A wire network of seven cells at flux 1/3 per square

· 1 2 · ·
1 1 1 · 3
4 5 1 3 3
· 6 6 7 ·

Equal digits mark the unit squares of one cell, and thin wires follow the cells' outlines. With f = 1/3 flux quanta per square, bound the lowest eigenvalue λ of (−i d/ds − a)², where a is the vector potential along a wire and junctions are Kirchhoff. In a superconductor, λ sets the Little–Parks shift of Tc.

Bounds are rounded outwards (lower ones down, upper ones up). Percentages come from the printed bounds.

From the picture's lower left corner, the junctions are at A(2, 4), B(3, 3), C(0, 2), D(1, 2), E(3, 2), F(1, 1), G(2, 1), H(3, 1), I(4, 1), J(3, 0). A ring of length P whose flux is δ from an integer costs at least (2πδ/P)². Share out each wire's kinetic energy among rings:

cells enclosed | wires | P | flux | level | share | share×level ≥
2 | AB AB′ | 4 | 1/3 | π²/36 | 1/6 | 0.0456
4 | CD CF DF | 4 | 1/3 | π²/36 | 1/6 | 0.0456
6 | FG FJ GH HJ | 6 | 2/3 | π²/81 | 1/6 | 0.0203
7 | HI HJ IJ | 4 | 1/3 | π²/36 | 1/6 | 0.0456
1, 3 | AB′ AC BE CD DG EI GH HI | 18 | 8/3 | π²/729 | 1/6 | 0.0022
3, 7 | EH EI HJ IJ | 10 | 4/3 | π²/225 | 1/2 | 0.0219
4, 5 | CD CF DG FG | 6 | 2/3 | π²/81 | 1/6 | 0.0203
1, 4, 5 | AB′ AC BE CF EH FG GH | 12 | 7/3 | π²/324 | 1/2 | 0.0152
1, 2, 3, 5 | AB AC BE CD DF EI FG GH HI | 18 | 10/3 | π²/729 | 1/6 | 0.0022
1, 2, 3, 4, 5, 6 | AB AC BE CF EI FJ HI HJ | 20 | 13/3 | π²/900 | 1/6 | 0.0018

No wire's shares may exceed 1 in all, and each wire collects share×level from every ring through it. The phase θ is for later.

wire | cells beside it | ℓ | θ = 2πf∫x dy | share used | cost per probability
AB | 2 | 2 | −2π | 1/2 | 0.0456 + 0.0022 + 0.0018 = 0.0496
AB′ | 1, 2 | 2 | −4π/3 | 5/6 | 0.0456 + 0.0022 + 0.0152 = 0.0630
AC | 1 | 4 | −2π/3 | 1 | 0.0022 + 0.0152 + 0.0022 + 0.0018 = 0.0214
BE | 1 | 1 | −2π | 1 | 0.0022 + 0.0152 + 0.0022 + 0.0018 = 0.0214
CD | 1, 4 | 1 | 0 | 2/3 | 0.0456 + 0.0022 + 0.0203 + 0.0022 = 0.0703
CF | 4 | 2 | 0 | 1 | 0.0456 + 0.0203 + 0.0152 + 0.0018 = 0.0829
DF | 4, 5 | 1 | −2π/3 | 1/3 | 0.0456 + 0.0022 = 0.0478
DG | 1, 5 | 2 | −4π/3 | 1/3 | 0.0022 + 0.0203 = 0.0225
EH | 1, 3 | 1 | −2π | 1 | 0.0219 + 0.0152 = 0.0371
EI | 3 | 6 | −4π | 1 | 0.0022 + 0.0219 + 0.0022 + 0.0018 = 0.0281
FG | 5, 6 | 1 | 0 | 1 | 0.0203 + 0.0203 + 0.0152 + 0.0022 = 0.0580
FJ | 6 | 3 | −2π/3 | 1/3 | 0.0203 + 0.0018 = 0.0221
GH | 1, 6 | 1 | 0 | 1 | 0.0203 + 0.0022 + 0.0152 + 0.0022 = 0.0399
HI | 3, 7 | 1 | 0 | 2/3 | 0.0456 + 0.0022 + 0.0022 + 0.0018 = 0.0518
HJ | 6, 7 | 1 | −2π | 1 | 0.0203 + 0.0456 + 0.0219 + 0.0018 = 0.0896
IJ | 7 | 2 | −8π/3 | 2/3 | 0.0456 + 0.0219 = 0.0675

The cheapest wire bounds the whole, so λ ≥ 0.0214, set by AC and BE. From above, London's trial state has constant modulus. If its phase winds (2, 0, 1, 0, 0, 1, 0) times around the cells, its loop currents 2πj obey Kirchhoff's equations, with lengths as resistances and winding − flux as the source:

12j₁ − 2j₂ − j₃ − j₄ − 2j₅ − j₆ = 2 − 5/3
−2j₁ + 4j₂ = −1/3
−j₁ + 8j₃ − j₇ = 1 − 1
−j₁ + 4j₄ − j₅ = −1/3
−2j₁ − j₄ + 4j₅ − j₆ = −1/3
−j₁ − j₅ + 6j₆ − j₇ = 1 − 2/3
−j₃ − j₆ + 4j₇ = −1/3

Thus j ≈ (−0.01557, −0.09112, −0.01211, −0.11599, −0.11506, 0.02023, −0.08130), and Σj×(right side) ≈ 0.13604. Times 4π², over the total length 31, this gives λ ≤ 0.1733. The windings (2, 0, 1, 1, 0, 1, 0) give the next-lowest value, 0.2441.

Solving on each wire gives an exact count. The levels below k² number Σ⌊kℓ/π⌋ plus the negative pivots of the Hermitian matrix with diagonal Σ cot kℓ and off-diagonals −Σexp(iθ)/sin kℓ.

Here every kℓ is below π, so only the pivots count.

k | pivots, A to J | count
0.3281 | 2.86, 4.60, 4.05, 4.80, 3.30, 5.64, 5.58, 7.09, 1.06, 0.012 | 0
0.3282 | 2.86, 4.59, 4.05, 4.79, 3.30, 5.63, 5.57, 7.08, 1.05, −0.0018 | 1

The count gives 0.107649 ≤ λ ≤ 0.107716. The rings reach 20% of that upper bound, and London's exceeds it by 61%.

The three methods at this and other fields:

flux f | rings' bound, best shares | λ | London's bound | windings
1/12 | 0.0260 | 0.0511 to 0.0512 | 0.0525 | (1, 0, 0, 0, 0, 0, 0)
1/6 | 0.0454 | 0.0906 to 0.0907 | 0.120 | (1, 0, 1, 0, 0, 0, 0)
1/4 | 0.0401 | 0.103 to 0.104 | 0.165 | (1, 0, 1, 0, 0, 1, 0)
1/3 | 0.0230 | 0.107649 to 0.107716 | 0.174 | (2, 0, 1, 0, 0, 1, 0)
5/12 | 0.0362 | 0.148 to 0.149 | 0.274 | (2, 0, 1, 0, 1, 1, 0)
1/2 | 0.0550 | 0.166 to 0.167 | 0.312 | (2, 1, 2, 0, 1, 1, 0)